Ground-state bootstrap of a Kerr oscillator with one- and three-photon driving

A bosonic mode a has, with no cut-off on the number of quanta,
  H = 0.25a†³a³ − a†²a² − 3a†a − 0.25(a† + a) − 0.5(a†³ + a³) + 0.1(a†³a + a†a³).
Bound its lowest eigenvalue E₀ on both sides.

Bounds, including derived ones, are rounded outwards (lower ones down, upper ones up). Widths and growth factors come from the printed numbers, and keep two significant digits.

Means are taken in a ground state, averaged over complex conjugation, so they are real. The equation of motion is
  [a, H] = 0.75a†²a³ + 0.3a†²a − 2a†a² + 0.1a³ − 1.5a†² − 3a − 0.25
For y(m, n) = ⟨a†ᵐaⁿ⟩, stationarity is the recursion
  0.75(m − n) y(m + 2, n + 2) + 0.1(m − 3n) y(m + 2, n) + 0.25(m − n)(3m + 3n − 11) y(m + 1, n + 1) + 0.1(3m − n) y(m, n + 2) + 1.5n y(m + 2, n − 1) − 1.5m y(m − 1, n + 2) − 0.3n(n − 1) y(m + 1, n − 1) + 0.25(m − n)(m² + mn + n² − 7m − 7n − 6) y(m, n) + 0.3m(m − 1) y(m − 1, n + 1) + 1.5n(n − 1) y(m + 1, n − 2) + 0.25n y(m, n − 1) − 0.25m y(m − 1, n) − 1.5m(m − 1) y(m − 2, n + 1) − 0.1n(n − 2)(n − 1) y(m, n − 2) + 0.1m(m − 2)(m − 1) y(m − 2, n) + 0.5n(n − 2)(n − 1) y(m, n − 3) − 0.5m(m − 2)(m − 1) y(m − 3, n) = 0
Some of its first cases, as ⟨[O, H]⟩ = 0, are
  O = a: 0.75⟨a†²a³⟩ + 0.1⟨a³⟩ − 1.7⟨a†a²⟩ − 1.5⟨a²⟩ − 3⟨a⟩ − 0.25 = 0
  O = a²: 1.5⟨a†²a⁴⟩ + 0.2⟨a⁴⟩ − 2.5⟨a†a³⟩ + 0.6⟨a†²a²⟩ − 3⟨a†a²⟩ − 8⟨a²⟩ + 0.6⟨a†a⟩ − 3.5⟨a⟩ = 0
  O = a†a²: 0.75⟨a†³a⁴⟩ − 0.1⟨a†a⁴⟩ + 1.5⟨a⁴⟩ − 3⟨a†a³⟩ − 4.4⟨a†a²⟩ − 2.75⟨a²⟩ − 0.5⟨a†a⟩ = 0
  O = a³: 2.25⟨a†²a⁵⟩ + 0.3⟨a⁵⟩ − 1.5⟨a†a⁴⟩ + 0.9⟨a†²a³⟩ − 4.5⟨a†²a²⟩ − 13.5⟨a³⟩ + 1.8⟨a†a²⟩ − 0.75⟨a²⟩ − 9⟨a†a⟩ + 0.6⟨a⟩ − 3 = 0
No operator lowers the ground energy, so ⟨O†[H, O]⟩ ≥ 0:
  O = a: −0.75⟨a†³a³⟩ − 0.4⟨a†a³⟩ + 2⟨a†²a²⟩ + 1.5⟨a³⟩ + 3⟨a†a⟩ + 0.25⟨a⟩ ≥ 0
  O = a†: 0.75⟨a†³a³⟩ + 0.4⟨a†a³⟩ + 0.25⟨a†²a²⟩ − 1.5⟨a³⟩ + 0.6⟨a²⟩ − 7⟨a†a⟩ − 0.25⟨a⟩ − 3 ≥ 0
  O = a†a: −0.4⟨a†a³⟩ + 4.5⟨a³⟩ + 0.25⟨a⟩ ≥ 0
  O = a²: −1.5⟨a†⁴a⁴⟩ − 0.8⟨a†²a⁴⟩ + 2.5⟨a†³a³⟩ + 3⟨a†a⁴⟩ − 0.6⟨a†a³⟩ + 8⟨a†²a²⟩ + 3⟨a³⟩ + 0.5⟨a†a²⟩ ≥ 0
  O = a†²: 1.5⟨a†⁴a⁴⟩ + 0.8⟨a†²a⁴⟩ + 9.5⟨a†³a³⟩ − 3⟨a†a⁴⟩ + 4.6⟨a†a³⟩ − 5⟨a†²a²⟩ − 9⟨a³⟩ − 0.5⟨a†a²⟩ + 4.8⟨a²⟩ − 47⟨a†a⟩ − ⟨a⟩ − 16 ≥ 0

For a short certificate, H equals −27.4 + v†Gv, where the positive pivots of G's Gaussian elimination show that it is a sum of squares:
  v = (a³, a†a², a†a, a†², a, a†, 1), G = [0.021, 0, 0.107, 0, 0.0323, 0, −0.74; 0, 0.229, 0, −0.107, −0.94295, 0.0531, −0.231; 0.107, 0, 0.601, 0.0146, 0.1894, 0.0466, −3.95; 0, −0.107, 0.0146, 0.0559, 0.454, −0.005, 0.077; 0.0323, −0.94295, 0.1894, 0.454, 3.9777, −0.1593, −0.18; 0, 0.0531, 0.0466, −0.005, −0.1593, 0.0977, −0.1066; −0.74, −0.231, −3.95, 0.077, −0.18, −0.1066, 27.1905], pivots ≈ 0.021, 0.23, 0.056, 0.0021, 0.011, 0.0028, 0.079
So E₀ ≥ −27.4.

By themselves, squares O†O with O above degree 3 add nothing, since their leading terms can't cancel. They count in the rows that impose both ⟨O†O⟩ ≥ 0 and ⟨O†[H, O]⟩ ≥ 0. The table has the least and greatest ⟨H⟩ that the constraints allow, for all O up to a degree, from exactly checked semidefinite duals. The width between them is relative to 3.38, the best upper bound's gain over the best coherent state, whose energy is about −22.460.

constraints | free moments | lower | upper | width | seconds
squares only | 15 | −26.57 | none | — | 0.01
both, degree 3 | 18 | −26.50 | −7.07 | 5.7 | 0.05
both, degree 4 | 23 | −26.06 | −13.97 | 3.6 | 0.08
both, degree 5 | 28 | −25.854 | −23.06 | 0.83 | 0.2
both, degree 6 | 33 | −25.853 | −25.27 | 0.17 | 0.5
both, degree 7 | 38 | −25.84228979 | −25.72 | 0.036 | 1
both, degree 8 | 43 | −25.84228979 | −25.8422879 | 5.6×10⁻⁷ | 2

A trial state with 70 oscillator states gives E₀ ≤ −25.84228978. With constraints left out at degree 7, each bound's distance from the opposite end of the best interval, [−25.84228979, −25.84228978], grows by the factor in brackets:

restriction | lower | upper
O above degree 3 only annihilates | −26.06 (×2.2×10⁷) | −10.44 (×130)
O above degree 3 has at most one creation operator | −25.907 (×6.5×10⁶) | −13.94 (×97)
⟨O†[H, O]⟩ ≥ 0 only to degree 6, stationarity kept | −25.84248 (×19000) | −25.59 (×2.1)
⟨O†O⟩ only to degree 6 | −25.84301 (×72000) | −25.68 (×1.3)

With ⟨H⟩ at most the trial state's energy, the constraints bound other means, beside uncertified values.

mean of | certified at degree 7 | an optimum with squares only
a†a | [5.40650, 5.40651] | 5.51
a†²a² | [25.73415, 25.73416] | 26.40
a† + a | [−1.85521, −1.85520] | −1.78
a†² + a² | [−5.91866, −5.91865] | −5.76

The best coherent state, rounded to a = −0.9 + 2i, gives E₀ ≤ −22.434. On the Fock states |3⟩, |5⟩, |6⟩, |7⟩, |8⟩,
  H = [−13.5, 0.6√5, −√30, 0, 0; 0.6√5, −20, −0.25√6, 0.5√42, −2√21; −√30, −0.25√6, −18, −0.25√7, 1.2√14; 0, 0.5√42, −0.25√7, −10.5, −0.5√2; 0, −2√21, 1.2√14, −0.5√2, 4],
and the vector (−0.37, 1, −0.51, −0.23, 0.4) gives E₀ ≤ −24.5. The ratio ⟨a†²a²⟩/⟨a†a⟩² is in [0.8803, 0.8804], so the number distribution is narrower than Poisson's.